Completing the square for a three-term power-law potential in three dimensions

(a) A particle in three dimensions has H = −∇² + V with V = r⁴/4 − 2/r + 18/r² (ħ²/2m = 1). E₀ is its lowest energy with angular momentum ℓ = 3. Bound E₀ from below by factorizing H, and from above by a trial state.
(b) As in (a), with V = r⁴ − 2/r + 18/r².
(c) As in (a), with V = 9r⁴ − 2/r + 18/r².

Bounds are rounded outwards (lower ones down, upper ones up). Gaps, and the percentages by which bounds miss, come from the rounded numbers as printed.

(a) Writing ψ = r³Yf(r), with Y a spherical harmonic, makes f a radial function in 9 dimensions, with ∇²f = f″ + 8f′/r and weight r⁸.

For real W(r), integrating ‖f′ + Wf‖² by parts gives H = A†A + U, with A = d/dr + W and U = V + div W − W², where div W = W′ + 8W/r (it is enough to treat f that vanish near r = 0). As A†A ≥ 0, E₀ ≥ inf U, and a number lies under U if the difference can be written with no negative term.

With W = ar², U = (1/4 − a²)r⁴ + 10ar − 2/r + 18/r², and inf U is largest near a = 0.500. For W = r²/2,
  div W = 5r and W² = r⁴/4
  U = 5r − 2/r + 18/r²
  r²(U − 161/12) = 5r³ − 161r²/12 − 2r + 18 = (r − 11/6)²(5r + 65/36) + (28/9)(r − 47/24)² ≥ 0
so E₀ ≥ 161/12 > 13.41.

Upper bound. The mean energy of any trial state is at least E₀. The state f = r² e^(−a²r²/2) has ⟨rⁿ⁺²⟩/⟨rⁿ⟩ = (n + 13)/(2a²) and ⟨r⟩ = 1024/(231√π·a), and kinetic energy 71a²/22. So ⟨H⟩ = 71a²/22 + 195/(16a⁴) − 1024a/(693√π) + 36a²/11, which has a minimum near a = 1.26, and a = 5/4 gives E₀ ≤ 1775/352 + 624/125 − 1280/(693√π) + 225/44 < 14.11.

So 13.41 ≤ E₀ ≤ 14.11, a gap of 10% of the height above the bottom of the well (6.99). Numerically (uncertified) E₀ ≈ 14.052. On the same scale the lower bound misses it by 9.2%, and the upper by 0.83%. In the numerical state, ⟨A†A⟩ makes up 9% of E₀ − 161/12 and ⟨U − 161/12⟩ the other 91%.

(b) With W = ar², U = (1 − a²)r⁴ + 10ar − 2/r + 18/r², and inf U is largest near a = 1.00. For W = r²,
  div W = 10r and W² = r⁴
  U = 10r − 2/r + 18/r²
  r²(U − 173/8) = 10r³ − 173r²/8 − 2r + 18 = (r − 3/2)²(10r + 22/3) + (25/24)(r − 6/5)² ≥ 0
so E₀ ≥ 173/8 > 21.62.

Upper bound. The state f = r² e^(−a²r²/2) has ⟨rⁿ⁺²⟩/⟨rⁿ⟩ = (n + 13)/(2a²) and ⟨r⟩ = 1024/(231√π·a), and kinetic energy 71a²/22. So ⟨H⟩ = 71a²/22 + 195/(4a⁴) − 1024a/(693√π) + 36a²/11, which has a minimum near a = 1.58, and a = 8/5 gives E₀ ≤ 2272/275 + 121875/16384 − 8192/(3465√π) + 2304/275 < 22.75.

So 21.62 ≤ E₀ ≤ 22.75, a gap of 10% of the height above the bottom of the well (11.1). Numerically (uncertified) E₀ ≈ 22.645. On the same scale the lower bound misses it by 9.2%, and the upper by 0.95%. In the numerical state, ⟨A†A⟩ makes up 9% of E₀ − 173/8 and ⟨U − 173/8⟩ the other 91%.

(c) With W = ar², U = (9 − a²)r⁴ + 10ar − 2/r + 18/r², and inf U is largest near a = 3.00. For W = 3r²,
  div W = 30r and W² = 9r⁴
  U = 30r − 2/r + 18/r²
  r²(U − 183/4) = 30r³ − 183r²/4 − 2r + 18 = (r − 1)²(30r + 2) + (49/4)(r − 8/7)² ≥ 0
so E₀ ≥ 183/4 = 45.75.

With W = br + a, U = 9r⁴ − b²r² − 2abr + 9b − a² + (8a − 2)/r + 18/r², and inf U is largest near a = −5.50 and b = 8.29. For W = 25r/3 − 83/15,
  div W = 75 − 664/(15r) and W² = 625r²/9 − 830r/9 + 6889/225
  U = 9r⁴ − 625r²/9 + 830r/9 + 9986/225 − 694/(15r) + 18/r²
  r²(U − 114241/2400) = 9r⁶ − 625r⁴/9 + 830r³/9 − 23171r²/7200 − 694r/15 + 18 = (r − 5/4)²[(r − 3/4)²(9r² + 36r + 1273/72) + 4(r − 173/288)² + 1817/518400] + (1841/6400)(r − 5/6)² ≥ 0
so E₀ ≥ 114241/2400 > 47.60.

Upper bound. The state f = r² e^(−a²r²/2) has ⟨rⁿ⁺²⟩/⟨rⁿ⟩ = (n + 13)/(2a²) and ⟨r⟩ = 1024/(231√π·a), and kinetic energy 71a²/22. So ⟨H⟩ = 71a²/22 + 1755/(4a⁴) − 1024a/(693√π) + 36a²/11, which has a minimum near a = 2.28, and a = 9/4 gives E₀ ≤ 5751/352 + 4160/243 − 256/(77√π) + 729/44 < 48.15.

So 47.60 ≤ E₀ ≤ 48.15, a gap of 2.4% of the height above the bottom of the well (22.9). Numerically (uncertified) E₀ ≈ 47.932. On the same scale the lower bounds 45.75 and 47.60 miss it by 9.5% and 1.4%, and the upper by 0.95%. In the numerical state, and for the last W, ⟨A†A⟩ makes up 4% of E₀ − 114241/2400 and ⟨U − 114241/2400⟩ the other 96%.